A particle in a convex heptagon

The vertices are A(0, 0), B(3, 0), C(7, 1), D(9, 3), E(8, 8), F(4, 8) and G(2, 6). Bound the lowest eigenvalue λ of the continuum −∇² with hard walls.

Bounds are rounded outwards (lower ones down, upper ones up), and mean energies are rounded up. Gaps and errors come from the printed bounds.

Each side has a linear function d that vanishes on it, and a point's distance from it is d/|∇d|.

side | function | length | value at (5, 4) | length/distance
AB | d₁ = y | 3 | 4 | 3/4
BC | d₂ = 4y + 3 − x | √17 | 14 | 17/14
CD | d₃ = y + 6 − x | 2√2 | 5 | 4/5
DE | d₄ = 48 − 5x − y | √26 | 19 | 26/19
EF | d₅ = 8 − y | 4 | 4 | 1
FG | d₆ = x + 4 − y | 2√2 | 5 | 4/5
GA | d₇ = 3x − y | 2√10 | 11 | 20/11

The area is S = 51.5, the perimeter P = 28.204, and the last column adds up to Q = 7.7509. As 2d₂ + d₄ + 7d₆ = 82, the inradius is R ≤ 82/(2√17 + √26 + 7√2) ≤ 3.528. With j = 2.4048255… the first zero of J₀, the classical inequalities for convex regions give:

name | inequality | bound
Hersch | λ ≥ (π/2R)² | 0.1982
Makai | λ ≥ (πP/4S)² | 0.1850
Faber–Krahn | λ ≥ πj²/S | 0.3527
Pólya–Szegő | λ ≤ j²Q/2S | 0.4352
Pólya | λ ≤ (πP/2S)² | 0.7401

Next, |∇ψ|² = (∂yψ)² + (∂xψ)². The longest chords in these directions are (31/4)×(0, 1) (between F and (4, 1/4)) and 8×(1, 0) (between D and (1, 3)). On a chord t×v, the squared derivative along v costs at least π²/t², so λ ≥ π²(16/961 + 1/64) ≥ 0.3185.

Barta's bound is the infimum of −∇²φ/φ for a positive φ. With φ = d₁^0.7 d₂^0.3 d₃^0.5 d₄^0.7 d₅^0.9 d₆^0.1 d₇^0.9 that ratio is

0.21/d₁² + 3.57/d₂² + 0.5/d₃² + 5.46/d₄² + 0.09/d₅² + 0.18/d₆² + 0.9/d₇² − 1.68/(d₁d₂) − 0.7/(d₁d₃) + 0.98/(d₁d₄) + 1.26/(d₁d₅) + 0.14/(d₁d₆) + 1.26/(d₁d₇) − 1.5/(d₂d₃) − 0.42/(d₂d₄) + 2.16/(d₂d₅) + 0.3/(d₂d₆) + 3.78/(d₂d₇) − 2.8/(d₃d₄) + 0.9/(d₃d₅) + 0.2/(d₃d₆) + 3.6/(d₃d₇) − 1.26/(d₄d₅) + 0.56/(d₄d₆) + 17.64/(d₄d₇) − 0.18/(d₅d₆) − 1.62/(d₅d₇) − 0.72/(d₆d₇).

Exact Bernstein coefficients on 16 triangles show it to be at least 0.294. At (5.4, 3.9), where d = (3.9, 13.2, 4.5, 17.1, 4.1, 5.5, 12.3), it is 0.2955. This bound is below Faber–Krahn's.

Crouzeix–Raviart elements prove λ₂ ≥ 0.842, so Temple's bound is mean − variance/(0.842 − mean). The trial states are d₁d₂d₃d₄d₅d₆d₇ times a polynomial. The mean energy and variance below belong to the polynomial that is best for Temple, and Rayleigh's upper bound has its own.

degree | terms | mean | variance | Temple | Rayleigh | gap/Rayleigh | time
0 | 1 | 0.4406 | 0.13232 | 0.1109 | 0.4406 | 75% | 5 ms
1 | 3 | 0.4629 | 0.12023 | 0.1457 | 0.4365 | 67% | 6 ms
2 | 6 | 0.4400 | 0.10191 | 0.1864 | 0.4028 | 54% | 8 ms
4 | 15 | 0.4521 | 0.08397 | 0.2367 | 0.3928 | 40% | 10 ms
6 | 28 | 0.4557 | 0.06968 | 0.2753 | 0.3897 | 29% | 20 ms
8 | 45 | 0.4537 | 0.05977 | 0.2997 | 0.38871 | 23% | 40 ms

Lehmann–Goerisch with 936 quintic finite-element functions gives 0.3878058 ≤ λ ≤ 0.3878064. Measured from the latter, Temple's error at degree 8 is about 98 times Rayleigh's. At B, with 166.0°, ψ grows as r^1.08, but these polynomials as r².